The lowest band of a two-dimensional electron in a reversing magnetic field

H = −∂²/∂x² + (−i∂/∂y − A(x))² acts in the continuum plane. The field B = A′ is −1 for x < 0, 1 for 0 < x < 2, −2 for 2 < x < 3.5 and 1 for x > 3.5, and A(0) = 0. Enclose E, the bottom of the spectrum.

Bounds are rounded outwards (lower ones down, upper ones up), and the least values of G and the parabolas' minima are rounded down. Gaps come from the printed numbers.

Here A = −x, x, −2x + 6 and x − 4.5 in turn. For ψ = e^(iky)f(x), the potential for f is (A − k)², with lowest level E(k). The commutator of the two velocities gives H ≥ −B ≥ −1. Dropping the field altogether gives 0.

From above, take f = 12 + x − x² on −3 < x < 4, and 0 elsewhere.
x | ∫f² | ∫f′² | ∫Af² | ∫A²f²
−3 to 0 | 2061/10 | 57 | 3699/20 | 8667/35
0 to 2 | 4096/15 | 14/3 | 3868/15 | 34624/105
2 to 3.5 | 6339/80 | 63/2 | 4755/64 | 128787/1120
3.5 to 4 | 439/240 | 127/6 | −1021/640 | 789/560
The best k is ⟨A⟩ ≈ 0.92018, with energy 0.2041 + 1.2384 − 0.8467, so E ≤ 0.596.

At k = 0.8, for any continuous F, expanding ∫(f′ + Ff)² ≥ 0 bounds E(k) by the least of G = F′ − F² + (A − 0.8)².
x | F | G | least
below −1.5 | 0.16 + 0.8x | 1.4144 + 1.344x + 0.36x² | 0.160
−1.5 to −1 | 0.04 + 0.72x | 1.3584 + 1.5424x + 0.4816x² | 0.128
−1 to −0.5 | −0.12 + 0.56x | 1.1856 + 1.7344x + 0.6864x² | 0.137
−0.5 to 0 | −0.3 + 0.2x | 0.75 + 1.72x + 0.96x² | 0.130
0 to 0.5 | −0.3 + 0.12x | 0.67 − 1.528x + 0.9856x² | 0.152
0.5 to 1 | −0.32 + 0.16x | 0.6976 − 1.4976x + 0.9744x² | 0.122
1 to 1.5 | −0.28 + 0.12x | 0.6816 − 1.5328x + 0.9856x² | 0.134
1.5 to 2 | 0.44 − 0.36x | 0.0864 − 1.2832x + 0.8704x² | 0.120
2 to 2.5 | −0.6 + 0.16x | 26.84 − 20.608x + 3.9744x² | 0.160
2.5 to 3 | −0.6 + 0.16x | 26.84 − 20.608x + 3.9744x² | 0.125
3 to 3.5 | 1.32 − 0.48x | 24.8176 − 19.5328x + 3.7696x² | 0.145
above 3.5 | −1.76 + 0.4x | 25.3924 − 9.192x + 0.84x² | 0.245
So E(0.8) ≥ 0.120, against an uncertified estimate of 0.525.

Outside −3.5 ≤ k ≤ 4.5, |A − k| ≥ 2.5 for 0 ≤ x ≤ 3.5. Any zero of A − k then has 2.5 magnetic lengths of uniform field on each side. Cut out with Neumann ends, that oscillator starts above 0.98|B|, and the potential is higher everywhere else, so E(k) ≥ 0.98. In between, E(k) − k² is a minimum of functions linear in k, so it's concave and lies above its chords. Fine step potentials bound E(k) at each node:
k | E(k) ≥ | parabola below E back to the last node (rounded) | its minimum
−3.5 | 10.257 | – | –
0 | 0.760 | k² + 0.7866k + 0.7600 | 0.605 at −0.39
0.6 | 0.552 | k² − 0.9467k + 0.7600 | 0.535 at 0.47
0.8 | 0.525 | k² − 1.5350k + 1.1130 | 0.523 at 0.77
1 | 0.541 | k² − 1.7200k + 1.2610 | 0.521 at 0.86
1.7 | 0.885 | k² − 2.2086k + 1.7496 | 0.530 at 1.10
2.7 | 0.999 | k² − 4.2860k + 5.2812 | 0.688 at 2.14
3.6 | 0.999 | k² − 6.3000k + 10.7190 | 0.796 at 3.15
4.5 | 0.999 | k² − 8.1000k + 17.1990 | 0.796 at 4.05
The weakest stretch, 0.8 to 1, gives E ≥ 0.521.

Finite elements at k = 0.822 give E ≤ 0.524833. Adding nodes where the bound is weakest, with each E(k) bounded to five places:
nodes | weakest k | lower | gap/max abs(B) | seconds
2 | 1.08 | −11 | 5.8 | 0.9
4 | −0.17 | −0.9 | 0.71 | 2
7 | 0.61 | 0.38 | 0.072 | 2
11 | 0.83 | 0.52437 | 2.3e-4 | 4
13 | 0.82 | 0.524752 | 4.1e-5 | 4
With 13 nodes, the parabolas stay above the unrounded upper bound outside [0.8, 0.86], so any minimizing k lies there.

At k = 0.822, ⟨x⟩ ≈ 0.41, ⟨(A − k)²⟩ ≈ 0.325 and E″ ≈ 1.1, and the regions hold 0.38661, 0.51876, 0.08377 and 0.01086 of the state (uncertified). The band dips at least 0.475 below the bulk Landau level 1.